Certified correlations of a spin-(½, ½, ½, 1) Heisenberg strip with four sites, one triangle and one pentagon per cell

Each cell n ∈ ℤ has spins aₙ, bₙ, cₙ and dₙ of lengths ½, ½, ½ and 1 (ħ = 1), and

H = Σₙ [aₙ·bₙ − aₙ·cₙ − cₙ·aₙ₊₁ − aₙ·aₙ₊₁ + bₙ·dₙ + dₙ·bₙ₊₁].

Bound the mean of O = bₙ·cₙ, averaged over n, in every ground state, and then other correlations.

Bounds are rounded outwards (lower ones down, upper ones up). Widths come from the printed bounds.

The spectrum of O runs from −0.75 to 0.25. A matrix-product state of bond dimension χ = 48 has energy at most U = −2.4267 per cell. A ground state of H is a trial state for H + tΣₙO, so if that operator's energy is at least L(t), then t⟨O⟩ ≥ L(t) − U.

For t = 1, that operator is the sum of the translates of

K = a₂·b₂ − a₂·c₂ − c₂·a₃ − a₂·a₃ + b₂·d₂ + d₁·b₂ + b₂·c₂.

The lowest sectors of K begin at −2.031 for total spin 1, −2.382 for 2 and −2.7335 for 3. The lowest is a root of 64λ³ + 16λ² − 388λ + 127. So ⟨O⟩ ≥ (−2.734 + 2.4267)/1 ≥ −0.308.

For t = −1, take

K = a₂·b₂ − a₂·c₂ − c₂·a₃ − a₂·a₃ + b₂·d₂ + d₁·b₂ − b₂·c₂.

The lowest sectors of K begin at −2.303 for total spin 1, −2.356 for 2 and −2.351 for 3. So ⟨O⟩ ≤ (−2.356 + 2.4267)/(−1) ≤ −0.070.

Averaged over translations, any state's density matrix on the consecutive sites d₁, a₂, b₂, c₂, d₂, a₃, b₃, c₃, d₃ (written d₁…d₃) has equal marginals on its first and last five spins. Minimizing the energy over all such matrices, at round values of t picked with hindsight from the optimization below, gives:

t | L(t) | ⟨O⟩
−1 | −2.315 | ≤ −0.111
−0.5 | −2.357 | ≤ −0.139
−0.2 | −2.4008 | ≤ −0.129
0.2 | −2.4793 | ≥ −0.263
0.5 | −2.553 | ≥ −0.253
1 | −2.703 | ≥ −0.277

With t optimized for each side, and shown rounded, the interval closes as follows. A longer cluster gave a lower L(0) and is left out. Each row rests on separate certificates, which are not printed. Widths are fractions of the operator's spectral range.

best cluster tried of each length, by L(0) | L(0) | best t (lower, upper) | ⟨O⟩ | width | time
d₁…a₃ | −2.470 | 0.81, −0.80 | −0.299 to −0.083 | 22% | 0.2 s
c₁…a₃ | −2.462 | 0.688, −0.75 | −0.280 to −0.087 | 19% | 0.2 s
a₁…d₂ | −2.458 | 0.637, −0.669 | −0.286 to −0.096 | 19% | 0.4 s
d₁…d₃ | −2.438 | 0.39, −0.38 | −0.251 to −0.141 | 11% | 2 s

Without any U, d₁…d₃ allows −0.75 to 0.25; with U = −1.99999 (χ = 1), −0.528 to 0.231; with U = −2.4197 (χ = 2), −0.267 to −0.126.

The same method bounds other means. The last two columns, from the density matrix that gives L(0) and from the trial state, are uncertified.

operator | spectral range | proved on d₁…d₃ | width | at L(0) | trial state
aₙ·bₙ | 1 | −0.352 to −0.242 | 11% | −0.298 | −0.296
aₙ·cₙ | 1 | 0.234 to 0.25 | 1.6% | 0.245 | 0.245
aₙ·aₙ₊₁ | 1 | 0.231 to 0.25 | 1.9% | 0.243 | 0.241
bₙ·dₙ | 1.5 | −0.777 to −0.624 | 10% | −0.704 | −0.700
bₙ·cₙ | 1 | −0.251 to −0.141 | 11% | −0.196 | −0.196
cₙ·dₙ | 1.5 | 0.390 to 0.479 | 5.9% | 0.448 | 0.449
dₙ·aₙ₊₁ | 1.5 | 0.430 to 0.494 | 4.3% | 0.475 | 0.471
bₙ·aₙ₊₁ | 1 | −0.264 to −0.159 | 11% | −0.216 | −0.198
dₙ·cₙ₊₁ | 1.5 | 0.381 to 0.478 | 6.5% | 0.446 | 0.444

These averages over n have consequences. The spins bₙ and dₙ are entangled for at least some n, as −0.624 < −0.5, the limit for separable states.